A Delsarte–Yudin test of an eigenspace embedding of the point graph of a generalized quadrangle of order (3, 3) as a ground state of exp(−4r²) on S²³

N = 40 classical particles lie on the unit sphere in ℝ²⁴, and r is the chord between two. The energy E sums exp(−4r²) over all 780 pairs, and E₀ is its minimum. The candidate is the vertices of the point graph of a generalized quadrangle of order (3, 3), which is distance-regular with intersection array {12, 9; 1, 4}, projected on the eigenspace 2 of its adjacency matrix and normalized.

Bounds are rounded outwards (lower ones down, upper ones up). Unlike other decimals, differences from a bound (also as percentages) use its printed value.

A vertex has 12, 27 others at graph distances 1, 2. The eigenvalue equation for the inner products t_i at distance i reads 12t₁ = 2, 1 + 2t₁ + 9t₂ = 2t₁, so they are 1/6, −1/9. Their squares sum to 5/3 over all vertices, which confirms the dimension 40/(5/3) = 24.

With t = x·y = 1 − r²/2, a pair has f(t) = exp(8t − 8). The zonal polynomials of S²³ are P₁ = t, P₂ = (24t² − 1)/23, P₃ = (26t³ − 3t)/23, … Decimals are calculated from unrounded values, and then rounded.
t | partners n | f | P₂ | P₃
−1/9 | 27 | 0.00013791 | −19/621 | 217/16767
1/6 | 12 | 0.0012726 | −1/69 | −41/2484
So E/N = ½ Σ n f = 0.0095. The candidate's structure factors S_k = 1 + Σ n P_k are S₁ = 0, S₂ = 0, S₃ = 715/621, so it's a 2-design. Any configuration's S_k are sums of squares, and for h = Σ c_k P_k,
2E/N = 40c₀ − h(1) + Σ n (f − h) + Σ_(k≥1) c_k S_k.
A bound needs h ≤ f and c₁, c₂, … ≥ 0.

Interpolating f at its own −1/9, −1/9, 1/6, 1/6 gives Newton coefficients 0.00013791, 0.0011033, 0.010734, 0.040362, and h = 0.00085066 + 0.0071493 P₁ + 0.012436 P₂ + 0.035705 P₃. It proves E₀/N ≥ −0.01106, and misses the candidate by (c₃S₃)/2 ≈ 0.0206.

In an ideal 2-design, the 39 partners would have Σt = −1, Σt² = 2/3. Radau quadrature puts them at −1 and the root of 114t + 1, that is at −1, −0.0088, with weights 0.66, 38.34. Let h touch f nearby. The divided differences of f at −1, 0, 0 are
order 0: 1.1254×10⁻⁷, 0.00033546, 0.00033546
order 1: 0.00033535, 0.0026837
order 2: 0.0023484
Newton's products expand as
t + 1 = 1 + P₁
(t + 1)t = 1/24 + P₁ + (23/24) P₂
So h = 0.00043331 + 0.0026837 P₁ + 0.0022505 P₂. The slack f − h = (t + 1)t² f⁽³⁾(ξ)/6 is nonnegative, like every derivative of f. Hence E₀/N ≥ (40c₀ − h(1))/2 ≈ (40 × 0.00043331 − 0.0053675)/2, and
0.00598 ≤ E₀/N ≤ 0.00950.

These bounds differ by 0.00352, which is 37% of the upper bound. Of the slack, 27.5% comes from t = −1/9 and 72.5% from t = 1/6. The candidate is not a ground state: numerical descent reaches a verified E/N ≤ 0.00618, which is below the candidate's E/N by 0.00332, or 94% of the gap. So 0.00598 ≤ E₀/N ≤ 0.00618.

Lower degrees give 0.0053 (degree 1, contacts at −0.026).